Seven quantum particles joined as a network of 11 bonds: bounds from springs

Seven distinguishable particles of mass 1 move in the three-dimensional continuum at zero total momentum. They are bonded along 12, 15, 16, 23, 24, 25, 26, 34, 37, 45, 56, and H = Σpᵢ²/2mᵢ + Σ_bonds v(r), with ħ = 1. Bound the ground-state energy E for v = −1/r and v = r⁴.

Bounds are rounded outwards (lower ones down, upper ones up), and the constants in their formulas in the safe direction; error margins can move even an exact value by one in its last digit. Percentages come from the printed numbers.

If the kinetic energy is at least Σap², with each p conjugate to its bond, then E is at least the sum of the lowest levels e(a) of ap² + v. The naive split divides each particle's 1/2m equally among its bonds. Any springs kr²/2 on the bonds give a split that wastes nothing: if their ground state has ⟨r²⟩ = (3/2)D on a bond, then a = kD²/2 and p = Σₗ⟨rₗ·r⟩pₗ/⟨r²⟩ (optimized Hall–Post). In the tables D, a and e are rounded down in turn, and sums count each bond of a row. For k = 1 the normal modes' z = ω² solve (z − 4)(z⁵ − 18z⁴ + 120z³ − 360z² + 462z − 182) = 0, and are 0.682, 2.19, 3.87, 4, 5.21, 6.06, so Σω = ΣD ≈ 11.0.
bonds | naive a | D | a
12, 26 | 1/6 + 1/10 = 4/15 | 0.94213 | 0.44380
15, 56 | 1/6 + 1/8 = 7/24 | 0.96158 | 0.46231
16 | 1/6 + 1/6 = 1/3 | 0.99999 | 0.49999
23 | 1/10 + 1/6 = 4/15 | 1.01466 | 0.51476
24 | 1/10 + 1/6 = 4/15 | 0.93820 | 0.44010
25 | 1/10 + 1/8 = 9/40 | 0.86705 | 0.37588
34 | 1/6 + 1/6 = 1/3 | 1.06073 | 0.56257
37 | 1/6 + 1/2 = 2/3 | 1.32401 | 0.87650
45 | 1/6 + 1/8 = 7/24 | 1.00217 | 0.50217

For v = −1/r, scaling gives e(a) = −0.25/a. The best springs obey k ∝ 1/D^(3/2), solved by iteration (0.06 s) and rounded.
bond | naive e | e at k = 1 | tuned k | D | a | e
12 (×2) | −0.9375 | −0.5634 | 0.86 | 1.0289 | 0.4552 | −0.5493
15 (×2) | −0.8572 | −0.5408 | 0.83 | 1.0534 | 0.4605 | −0.5429
16 | −0.7500 | −0.5001 | 0.76 | 1.1162 | 0.4734 | −0.5281
23 | −0.9375 | −0.4857 | 0.59 | 1.3186 | 0.5129 | −0.4875
24 | −0.9375 | −0.5681 | 0.79 | 1.0885 | 0.4680 | −0.5342
25 | −1.1112 | −0.6652 | 1 | 0.9292 | 0.4317 | −0.5792
34 | −0.7500 | −0.4444 | 0.54 | 1.4073 | 0.5347 | −0.4676
37 | −0.3750 | −0.2853 | 0.16 | 3.1522 | 0.7949 | −0.3146
45 | −0.8572 | −0.4979 | 0.72 | 1.1557 | 0.4808 | −0.5200
Summing over bonds gives E ≥ −9.3078 (naive), −5.6551 (k = 1) and −5.6156 (tuned k). Parabolas α + 0.136 kr²/2 that touch v lie above it, so envelope theory gives Σα + (3/2)Σω ≤ −7.4906 + 13.5460 × √0.136, and E ≤ −2.4950. A Gaussian with variances sD has ⟨H⟩ ≤ 3.3865/s − 8.0344/√s, so E ≤ −4.7653 at s = 0.711. Write it as exp(−ρ²/4s). Any function of this hyperradius ρ sees at most −0.75256∇² − 32.643/ρ in 18 dimensions, the operator that reproduces those terms, so E ≤ −4.8993.
Thus −5.6156 ≤ E ≤ −4.8993. Relative to the best upper bound, the three splits fall short by 90%, 15% and 15%, and the envelope misses by 49%. Tuning the springs closes 5% of the gap left at k = 1.

For v = r⁴, scaling gives e(a) ≥ 3.79967 a^(2/3). The best springs obey k ∝ D, solved by iteration (0.06 s) and rounded.
bond | naive e | e at k = 1 | tuned k | D | a | e
12 (×2) | 1.574 | 2.21073 | 0.79 | 1.05594 | 0.44042 | 2.19949
15 (×2) | 1.671 | 2.27178 | 0.81 | 1.07218 | 0.46557 | 2.28245
16 | 1.826 | 2.39361 | 0.83 | 1.10769 | 0.50919 | 2.42288
23 | 1.574 | 2.44052 | 0.83 | 1.11180 | 0.51298 | 2.43489
24 | 1.574 | 2.19843 | 0.79 | 1.04494 | 0.43130 | 2.16902
25 | 1.405 | 1.97899 | 0.74 | 0.98047 | 0.35568 | 1.90744
34 | 1.826 | 2.58938 | 0.86 | 1.15168 | 0.57033 | 2.61314
37 | 2.899 | 3.48001 | 1 | 1.33153 | 0.88648 | 3.50637
45 | 1.671 | 2.40056 | 0.83 | 1.11101 | 0.51225 | 2.43258
Summing over bonds gives E ≥ 19.265 (naive), 26.44652 (k = 1) and 26.45020 (tuned k). Parabolas α + 4 kr²/2 that touch v lie below it, so envelope theory gives Σα + (3/2)Σω ≥ −7.539 + 15.064 × √4, and E ≥ 22.589. A Gaussian with variances sD has ⟨H⟩ ≤ 3.7661/s + 200.69 s², so E ≤ 26.784 at s = 0.211. Functions of its hyperradius see at most −0.83692∇² + 0.55748 ρ⁴ in 18 dimensions, so E ≤ 26.696.
Thus 26.45020 ≤ E ≤ 26.696. Relative to the best upper bound, the three splits fall short by 28%, 0.93% and 0.92%, and the envelope misses by 15%. Tuning the springs closes 1% of the gap left at k = 1.